The vertical singlet–triplet gap of isocytosine, by partitioning

Isocytosine, C₄H₅N₃O, has the SMILES Nc1nccc(=O)[nH]1, whose order numbers its heavy atoms. It is held planar, with these (y, z) in Å: N1 (−0.98, 2.07), C2 (−0.28, 0.91), N3 (1.04, 0.95), C4 (1.67, −0.25), C5 (1.06, −1.48), C6 (−0.38, −1.56), O7 (−1.10, −2.55), N8 (−0.98, −0.27), H on N1 (−1.99, 2.11), H on N1 (−0.46, 2.93). The other hydrogens lie on the outer bisectors, with C–H = 1.09 Å and N–H = 1.01 Å. Ĥ is the Coulomb Hamiltonian of 10 π electrons (48 more are frozen) in 8 orbitals: π₁² π₂² π₃² π₄² π₅² of Hartree–Fock (RHF) in cc-pVDZ, and the 3 virtual π combinations closest to the STO-3G space. Its rounded integrals define a finite-basis problem, not the continuum one. Energies are in mEh, with totals counted from E(RHF) = −392.650 Eh. The Fock levels are π₁ −635 (30% on N8), π₂ −538 (30% on O7), π₃ −460 (31% on N3), π₄ −431 (46% on N8), π₅ −316 (41% on C5), π₆ 199 (36% on C4), π₇ 255 (30% on C2) and π₈ 425. Percentages are uncertified weights of orbitals on atoms and, below, of vectors in excitations i → a of the RHF determinant (only the largest are listed). The active orbitals are then relaxed to minimize the mean energy of the two states below (CASSCF), and keep their names.

Bound G = E(triplet) − E(singlet) between the lowest states of each spin in these orbitals (labels in Cs), from growing sets of perturbatively selected configurations. Bounds are rounded outwards. Widths are taken from the printed bounds; other table entries, intermediate steps and diagnostics use unrounded values.

As an exception, the bounds on G come from the printed bounds on the two energies. The Ritz bound U is rounded up.

Each set starts from the heaviest configuration in its spin's lowest state, as found by an untimed diagonalization. The kept configurations give a Ritz bound U, with residual r. Replacing Ĥ's block among the others by anything smaller gives a lower bound, as a small Schur complement. Two choices are a flat floor q, and a scaled diagonal U + κ(D − U), with D each configuration's mean energy. The best q and κ are found from that whole block, and proved by Cholesky factorizations. For small r, the scaled bound is usually about U − e₂/κ, where e₂ = Σr²/(D − U) is the second-order correction.

The singlet (1176 ¹A′ states) starts from RHF's occupations. Its largest second-order terms are 4.82 (π₅² → π₆²), 3.67 (π₅² → π₇²) and 2.94 (π₃ π₅ → π₆ π₇). With a residual norm of 249.06 and q = 148, the flat bound is 76.34 − √(71.66² + 249.06²) ≈ −182.9.
kept | ms | U | ‖r‖ | q | flat bound | e₂ | κ | scaled bound | state that limits κ
1 | 810 | 4.7 | 249 | 148 | −182.9 | 60.4 | 0.30 | −132.2 | 49% π₅ → π₆
6 | 610 | −7.8 | 230 | 158 | −172.1 | 46.8 | 0.33 | −118.3 | 40% π₅ → π₆
24 | 550 | −28.0 | 193 | 181 | −152.4 | 31.0 | 0.40 | −98.7 | 17% π₅ → π₆
81 | 760 | −57.3 | 109 | 331 | −95.4 | 7.89 | 0.51 | −74.9 | 12% π₅² → π₆ π₇
220 | 1100 | −63.6 | 67.9 | 648 | −71.3 | 2.34 | 0.59 | −68.1 | 3.4% π₂ π₅² → π₆ π₇²
530 | 1100 | −65.94 | 31.1 | 846 | −67.12 | 0.432 | 0.67 | −66.64 | 6.5% π₁ π₄² → π₆² π₇
With 220 kept, the scaled bound is 1.7 under the uncertified −66.422, and the flat one 4.9. Plain U − e₂ is no bound: with 1 kept it gives −55.7, above that −66.422.

The triplet (1512 ³A′ states) starts from π₅ → π₆. Left outside is a state that is 58% π₅ → π₇, too low for a useful κ. With a residual norm of 249.36 and q = 171, the flat bound is 172.32 − √(1.32² + 249.36²) ≈ −77.1.
kept | ms | U | ‖r‖ | q | flat bound | e₂ | κ | scaled bound | state that limits κ
1 | 5000 | 173.7 | 249 | 171 | −77.1 | – | – | – | 58% π₅ → π₇
6 | 5900 | 149.6 | 234 | 213 | −64.8 | 59.7 | 0.20 | −17.0 | 72% π₄ → π₆
29 | 3600 | 130.5 | 212 | 316 | −16.7 | 42.4 | 0.37 | 33.6 | 29% π₄ → π₇
98 | 2100 | 102.3 | 159 | 439 | 26.2 | 20.6 | 0.48 | 57.8 | 3.6% π₄ π₅² → π₆ π₇²
274 | 1800 | 82.8 | 87.9 | 479 | 55.4 | 4.85 | 0.59 | 73.2 | 7.1% π₃ π₄ → π₇²
680 | 2400 | 78.1 | 43.0 | 519 | 72.9 | 0.927 | 0.65 | 76.5 | 7.6% π₁ π₃ π₄ → π₆² π₇
With 274 kept, the scaled bound is 3.8 under the uncertified 77.007, and the flat one 22. Plain U − e₂ is no bound: with 6 kept it gives 89.9, above that 77.007. Ignoring the signs outside the kept 274, as Gershgorin's discs do, would cut κ from 0.59 to −1.16.

Row by row, with the better lower bound, G lies in [−81.8, 305.9], [−9.2, 267.9], [61.6, 229.2], [115.1, 177.2], [136.8, 150.9] and [142.44, 144.74]. The last is [3.875, 3.939] eV, with a width of 1.6% of the uncertified |G| = 143.4 mEh. In this space the singlet is lower, as row 3 is the first to show.

Varying N1–C2 (moving its two sides rigidly), with new orbitals and about 45% kept:
N1–C2 | singlet | energy | triplet | energy | G
1.20 Å | ¹A′, 91% RHF's occupations | [−37.13, −36.63] | ³A′, 80% π₅ → π₆ | [110.11, 110.98] | [146.74, 148.11]
1.35 Å | ¹A′, 90% RHF's occupations | [−66.64, −65.94] | ³A′, 80% π₅ → π₆ | [76.5, 78.1] | [142.44, 144.74]
1.50 Å | ¹A′, 90% RHF's occupations | [−50.46, −49.74] | ³A′, 79% π₅ → π₆ | [89.0, 90.7] | [138.74, 141.16]
1.60 Å | ¹A′, 89% RHF's occupations | [−28.46, −27.82] | ³A′, 79% π₅ → π₆ | [108.9, 110.4] | [136.72, 138.86]

So G falls at each step up to 1.50 Å.